Counting the bound states of a well between two plateaus

(a) A particle on the line has H = −d²/dx² + V with V = −(1/2) tanh³x + 8 tanh²x − tanh x (ħ²/2m = 1). How many levels E₀ < E₁ < … lie below the continuum? Also enclose the highest of them.
(b) As in (a), with V = −4 tanh³x + 8 tanh²x − tanh x.

Bounds are rounded outwards (lower ones down, upper ones up). Gaps and percentages come from the rounded numbers as printed.

(a) Put t = tanh x ∈ (−1, 1), so that t′ = 1 − t² and V = −t³/2 + 8t² − t, which tends to 19/2 on the left and 13/2 on the right. The continuum starts at 13/2, which is also the min–max value of any level that doesn't exist.

The Rosen–Morse potential V₀ = 35t²/4 − 5t/4 has levels eₙ = 35/4 − (5/2 − n)² − (25/64)/(5/2 − n)² while 5/2 − n > √10/4, and a continuum from 15/2. Since
  V − V₀ + 1 = −t³/2 − 3t²/4 + t/4 + 1 = (1 − t)[(1/2)(t + 5/4)² + 7/32] ≥ 0
min–max gives E₂ ≥ 15/2 − 1 = 13/2. So there are at most two levels.

Take φ = e^(x/2) (sech x)^(3/2) and the orthogonal χ = (t − 1/3)φ. Matrix elements are taken as (g, Hh) = ∫(g′h′ + Vgh). Averaging over the normalized φ², (n + 3)⟨tⁿ⁺¹⟩ = n⟨tⁿ⁻¹⟩ + ⟨tⁿ⟩, so ⟨t⟩ = 1/3, ⟨t²⟩ = 1/3, ⟨t³⟩ = 1/5, ⟨t⁴⟩ = 1/5 and ⟨t⁵⟩ = 1/7. Then
  (φ, Hφ) = ⟨−t³/2 + 41t²/4 − 5t/2 + 1/4⟩ = −1/10 + 41/12 − 5/6 + 1/4 = 41/15
  (φ, Hχ) = ⟨−t⁴/2 + 143t³/12 − 77t²/12 − 5t/12 + 5/12⟩ = −1/10 + 143/60 − 77/36 − 5/36 + 5/12 = 19/45
  (χ, Hχ) = ⟨−t⁵/2 + 175t⁴/12 − 205t³/18 − 29t²/18 + 14t/9 + 25/36⟩ = −1/14 + 35/12 − 41/18 − 29/54 + 14/27 + 25/36 = 235/189
  ‖χ‖² = ⟨t² − 2t/3 + 1/9⟩ = 1/3 − 2/9 + 1/9 = 2/9
The Ritz values solve (E − 41/15)(E − 235/42) = 361/450, so E₀ ≤ 583/140 − √((601/420)² + 361/450) < 2.477 and E₁ ≤ 583/140 + √((601/420)² + 361/450) < 5.853. That is below 13/2, so the count is exactly two.

The Rosen–Morse potential V₀ = 70t²/9 − 56t/45 has levels eₙ = 70/9 − (7/3 − n)² − (784/2025)/(7/3 − n)² while 7/3 − n > 2√35/15, and a continuum from 98/15. Since
  V − V₀ + 1/20 = −t³/2 + 2t²/9 + 11t/45 + 1/20 = (t + 3/10)²(66959/131760 − t/2) + (1849/131760)(t − 237/430)² ≥ 0
min–max gives E₁ ≥ 1301/225 − 1/20 = 5159/900.

So 5.732 ≤ E₁ ≤ 5.853, a gap of 18% of its binding energy (0.663). Numerically (uncertified) E₁ ≈ 5.8375. On the same scale the lower bound misses it by 16%, and the upper by 2.3%.

(b) Put t = tanh x ∈ (−1, 1), so that t′ = 1 − t² and V = −4t³ + 8t² − t, which tends to 13 on the left and 3 on the right. The continuum starts at 3, which is also the min–max value of any level that doesn't exist.

The Rosen–Morse potential V₀ = 40t²/9 − 10t/9 has levels eₙ = 40/9 − (5/3 − n)² − (25/81)/(5/3 − n)² while 5/3 − n > √5/3, and a continuum from 10/3. Since
  V − V₀ + 1/3 = −4t³ + 32t²/9 + t/9 + 1/3 = (1 − t)[4(t + 1/18)² + 26/81] ≥ 0
min–max gives E₁ ≥ 10/3 − 1/3 = 3. So there is at most one level.

Take ψ = φ = e^(2x/3) sech²x, so that ψ′/φ = 2/3 − 2t. Averaging over the normalized φ², (n + 4)⟨tⁿ⁺¹⟩ = n⟨tⁿ⁻¹⟩ + (4/3)⟨tⁿ⟩, so ⟨t⟩ = 1/3, ⟨t²⟩ = 13/45 and ⟨t³⟩ = 71/405. Then
  kinetic = ⟨4t² − 8t/3 + 4/9⟩ = 52/45 − 8/9 + 4/9 = 32/45
  potential = ⟨−4t³ + 8t² − t⟩ = −284/405 + 104/45 − 1/3 = 517/405
and E₀ ≤ 32/45 + 517/405 = 161/81 < 1.988. That is below 3, so the count is exactly one.

For real W(x), integrating ‖ψ′ + Wψ‖² by parts gives H = A†A + U, with A = d/dx + W and U = V + W′ − W². As A†A ≥ 0, E₀ ≥ inf U, and a number lies under U if the difference can be written with no negative term. With W = kt² + bt + a, U = −k²t⁴ − (2bk + 2k + 4)t³ + (−2ak − b² − b + 8)t² + (−2ab + 2k − 1)t + b − a², and inf U is largest near a = −0.496, b = 2.18 and k = −0.650. For W = −13t²/20 + 109t/50 − 49/100,
  W′ = 13t³/10 − 109t²/50 − 13t/10 + 109/50 and W² = 169t⁴/400 − 1417t³/500 + 26947t²/5000 − 5341t/2500 + 2401/10000
  U = −169t⁴/400 + 67t³/500 + 2153t²/5000 − 409t/2500 + 19399/10000
  U − 1199/625 = (1 − t)[(t − 1/5)²(169t/400 + 879/2000) + (9/500)(t + 7/15)²] ≥ 0
so E₀ ≥ 1199/625 > 1.918.

So 1.918 ≤ E₀ ≤ 1.988, a gap of 6.8% of its binding energy (1.03). Numerically (uncertified) E₀ ≈ 1.9673. On the same scale the lower bound misses it by 4.8%, and the upper by 2.0%.